Adding strictly correlated electrons to 6 sites of a face-centred cubic lattice

A finite lattice model has any number of electrons, at most one per site. With coordinates in units of 1/√2, the sites are A (0,0,0), B (1,1,0), C (2,2,0), D (1,0,1), E (0,1,1), F (2,0,2). The Coulomb pair energy 60/r is rounded to w = 60, 35, 30 at squared distances r² = 1, 3, 4. For 0 ≤ x ≤ 0.8 the mean occupations are ρ = A 0.8, B 0.5, C 0.7, D 0.2 + x, E 0.4, F x. A plan is a mixture of configurations (lists of occupied sites) with these means, and V(x) is the least mean repulsion of any plan.

The pair energies are
   B  C  D  E  F
A 60 30 60 60 30
B    60 60 60 35
C       35 35 30
D          60 60
E             35

Lower bounds. For a potential u on the sites, let c be the least of repulsion minus summed u over the 64 configurations. Averaging over a plan gives V(x) ≥ c + Σ u_i ρ_i(x), a line of slope u_D + u_F. Each u below is optimal at the stated x, and a configuration that attains c is in brackets.
1. At x = 0, u = (95, 120, 90, 95, 95, 60) has c = 150 − 305 = −155 (ABC) and Σuρ = 256 + 155x, so V ≥ 101 + 155x.
2. At x = 0.8, u = (185, 215, 155, 215, 190, 155) has c = 460 − 925 = −465 (ABCDF) and Σuρ = 483 + 370x, so V ≥ 18 + 370x.
3. Lines 1 and 2 cross at x ≈ 0.39, where u = (150, 175, 120, 150, 150, 95) has c = 245 − 540 = −295 (ABCF) and Σuρ = 381.5 + 245x, so V ≥ 86.5 + 245x.
4. Lines 1 and 3 cross at x ≈ 0.16, where u = (115, 145, 95, 120, 120, 70) has c = 150 − 355 = −205 (ABC) and Σuρ = 303 + 190x, so V ≥ 98 + 190x.
5. Lines 2 and 3 cross at x ≈ 0.55, where u = (155, 180, 125, 180, 155, 120) has c = 305 − 640 = −335 (ABCD) and Σuρ = 399.5 + 300x, so V ≥ 64.5 + 300x.
6. Lines 1 and 4 cross at x ≈ 0.09, where u = (100, 125, 90, 100, 100, 65) has c = 150 − 315 = −165 (ABC) and Σuρ = 265.5 + 165x, so V ≥ 100.5 + 165x.
7. Lines 3 and 4 cross at x ≈ 0.21, where u = (140, 170, 120, 145, 145, 95) has c = 245 − 525 = −280 (ABCF) and Σuρ = 368 + 240x, so V ≥ 88 + 240x.
8. Lines 2 and 5 cross at x ≈ 0.66, where u = (160, 190, 130, 190, 165, 130) has c = 305 − 670 = −365 (ABCD) and Σuρ = 418 + 320x, so V ≥ 53 + 320x.
9. Lines 5 and 8 cross at x ≈ 0.58, where u = (160, 185, 125, 185, 160, 125) has c = 305 − 655 = −350 (ABCD) and Σuρ = 409 + 310x, so V ≥ 59 + 310x.

Upper bounds. At both ends, and wherever the highest line changes, a plan attains it:
x = 0: 0.4 ACE + 0.2 ABC + 0.2 BD + 0.1 AB + 0.1 AC costs 0.4·125 + 0.2·150 + 0.2·60 + 0.1·60 + 0.1·30 = 101.
Lines 1 and 6, x = 0.5/10 = 0.05: 0.4 ACE + 0.2 ABC + 0.2 BD + 0.1 AB + 0.05 ACD + 0.05 ACF costs 0.4·125 + 0.2·150 + 0.2·60 + 0.1·60 + 0.05·125 + 0.05·90 = 108.75.
Lines 6 and 4, x = 2.5/25 = 0.1: 0.4 ACE + 0.2 ABC + 0.2 BD + 0.1 ABF + 0.1 ACD costs 0.4·125 + 0.2·150 + 0.2·60 + 0.1·125 + 0.1·125 = 117.
Lines 4 and 7, x = 10/50 = 0.2: 0.2 ABC + 0.2 ABF + 0.2 ACD + 0.2 ACE + 0.1 BDE + 0.1 CDE costs 0.2·150 + 0.2·125 + 0.2·125 + 0.2·125 + 0.1·180 + 0.1·130 = 136.
Lines 7 and 3, x = 1.5/5 = 0.3: 0.3 ACD + 0.2 ABCF + 0.2 ACE + 0.2 BDE + 0.1 ABF costs 0.3·125 + 0.2·245 + 0.2·125 + 0.2·180 + 0.1·125 = 160.
Lines 3 and 5, x = 22/55 = 0.4: 0.3 ACD + 0.2 ABCF + 0.2 ACEF + 0.2 BDE + 0.1 ABD costs 0.3·125 + 0.2·245 + 0.2·220 + 0.2·180 + 0.1·180 = 184.5.
Lines 5 and 9, x = 5.5/10 = 0.55: 0.3 ACDF + 0.2 ACEF + 0.2 BDE + 0.15 ABCD + 0.1 ABD + 0.05 ABCF costs 0.3·245 + 0.2·220 + 0.2·180 + 0.15·305 + 0.1·180 + 0.05·245 = 229.5.
Lines 9 and 8, x = 6/10 = 0.6: 0.3 ACDF + 0.2 ABCD + 0.2 ACEF + 0.2 BDE + 0.1 ABDF costs 0.3·245 + 0.2·305 + 0.2·220 + 0.2·180 + 0.1·305 = 245.
Lines 8 and 2, x = 35/50 = 0.7: 0.3 ACDF + 0.2 ABCD + 0.2 BDEF + 0.1 ABDF + 0.1 ACDE + 0.1 ACEF costs 0.3·245 + 0.2·305 + 0.2·310 + 0.1·305 + 0.1·280 + 0.1·220 = 277.
x = 0.8: 0.3 ACDF + 0.2 ABCD + 0.2 ACDEF + 0.2 BDEF + 0.1 ABDF costs 0.3·245 + 0.2·305 + 0.2·435 + 0.2·310 + 0.1·305 = 314.
Mixing neighbouring plans attains it in between, so V is exact throughout. Its greatest sag below its end-to-end chord is 23, and relative to that the largest gap was 88% with 2 lines, 35% with 3 or 4, 7.8% with 5 to 7 and 1.1% with 8.

At a kink two potentials are optimal, so their difference stops a combination of counts n from fluctuating:
x | slope | in every optimal plan
0.05 | 155 → 165 | n(ABDEF) = 2
0.1 | 165 → 190 | 4n(BDE) + 3n(A) + n(CF) = 8, and also n(ABDE) = 2
0.2 | 190 → 240 | n(ABCDEF) = 3
0.3 | 240 → 245 | 2n(A) + n(BDE) = 3
0.4 | 245 → 300 | 6n(D) + 5n(F) + n(ABCE) = 8, and also n(DF) = 1
0.55 | 300 → 310 | n(ABDEF) = 3
0.6 | 310 → 320 | n(BCDEF) = 3
0.7 | 320 → 370 | n(ABCDEF) = 4
For any bias b between 245 and 300, V(x) − bx is least at x = 0.4. Of the slope's overall rise of 215, the kinks where the total number is sharp carry 50 at x = 0.2 (three electrons) and 50 at x = 0.7 (four electrons).